Cutting the nonatetraenyl cation into fragments: lower bounds in the extended Hubbard model

The neutral parent is C₉H₁₁, with the SMILES [CH2]C=CC=CC=CC=C. Its nine carbons, numbered in that order, have one π orbital each, and the eight bonds are 1–2–…–9. The Hamiltonian is H = −t Σ hᵢⱼ + U Σ nᵢ↑nᵢ↓ + V Σ (nᵢ − 1)(nⱼ − 1), where hᵢⱼ = Σσ (c†ᵢσ cⱼσ + h.c.) hops along a bond. Here t = 1, U = 8 and V = 1.5 on the bonds, so energies are in units of t.

We bound E₀, the lowest energy of this finite lattice model with eight π electrons, using interacting pieces of at most four atoms.

Bounds are rounded outwards (lower ones down, upper ones up). Gaps and percentages come from the printed numbers.

From above, the best determinant found, which breaks spin symmetry with |n↑ − n↓| up to 0.95, gives −3.392 and a Lanczos vector of spin 0 over 15,876 determinants gives E₀ ≤ −4.766, with a hopping energy of −7.07. For a lower bound, put xᵢ = nᵢ − 1 and qᵢ = xᵢ²/2. Since Σxᵢ = −1, the on-site terms equal 8Σqᵢ − 4, and any multiple μ(Σxᵢ + 1) can be subtracted. If H is cut into pieces, E₀ is at least the sum of their lowest eigenvalues, each taken over all electron numbers N and spins S (Anderson's bound).

Start with the bonds. Each term is shared equally among those of the eight pieces that contain it. Here μ = −3.6, which leaves a constant of −0.4. Like pieces share a row.

piece | how many | N, S | energy ≥
−h₁₂ + 8q₁ + 4q₂ + 3.6x₁ + 1.8x₂ + 1.5x₁x₂ | 2 | 2, 0 | −0.845
−h₂₃ + 4(q₂ + q₃) + 1.8(x₂ + x₃) + 1.5x₂x₃ | 6 | 2, 0 | −1.109

So E₀ ≥ −0.4 − 2×0.845 − 6×1.109 = −8.744. The pieces' ground states disagree: ⟨q₂⟩ is 0.083 in {1, 2} but 0.117 in {2, 3} (the symmetry-averaged trial state has 0.083). Moving a little of a term to the piece where it contributes the higher energy raises the sum.

The next table tunes the shares, then adds a free-electron piece that spans the whole graph (its minimum is −Σ|one-electron levels|), and then lets overlapping pieces trade terms Sᵢ·Sⱼ, xᵢxⱼ and longer hops that cancel in the sum. Each entry has its own tuned μ. A piece that lies inside a larger one is dropped.

pieces | how many | atoms in each | equal | tuned | free piece | trades | gap/hopping energy | seconds
bonds | 8 | 2 | −8.556 | −8.432 | −7.911 | −7.911 | 44% | 0.9
stars (an atom and its neighbours) | 7 | 3 | −6.153 | −5.612 | −5.612 | −5.611 | 12% | 1.7
connected sets of four | 6 | 4 | −5.857 | −5.112 | −5.112 | −5.111 | 4.9% | 2.4

For the connected sets of four, the three steps remove 68%, 0% and 0.1% of the equal shares' gap.

Here is a whole certificate on the connected sets of four, with the shares from the column “tuned” rounded. Here μ = −2.85, which leaves a constant of −1.15. Two pieces are left with no terms. Copies are images under the symmetry (1↔9, 2↔8, 3↔7, 4↔6). A piece's slack is its mean in the symmetry-averaged trial state less its bound.

piece | copies | N, S | energy ≥ | slack
−(h₁₂ + h₂₃) − 0.55h₃₄ + 8(q₁ + q₂) + 6.25q₃ + 2.5q₄ + 2.85(x₁ + x₂) + 2.2x₃ + 0.95x₄ + 1.5(x₁x₂ + x₂x₃) + 0.9x₃x₄ | 2 | 4, 0 | −1.194 | 0.073
−0.45h₃₄ − 0.65h₄₅ − 0.35h₅₆ + 1.75q₃ + 4.15q₄ + 4q₅ + 1.35q₆ + 0.65x₃ + 1.4x₄ + 1.425x₅ + 0.5x₆ + 0.6x₃x₄ + 0.95x₄x₅ + 0.55x₅x₆ | 2 | 3, 1/2 | −0.798 | 0.110

So E₀ ≥ −1.15 − 2×1.194 − 2×0.798 = −5.134. The slacks of all copies add up to 0.366, which is this certificate's gap up to rounding, and 60% of that lies in the piece on {3, 4, 5, 6} and its image. The best entry in the table of all the cuts gives −5.111 ≤ E₀ ≤ −4.766.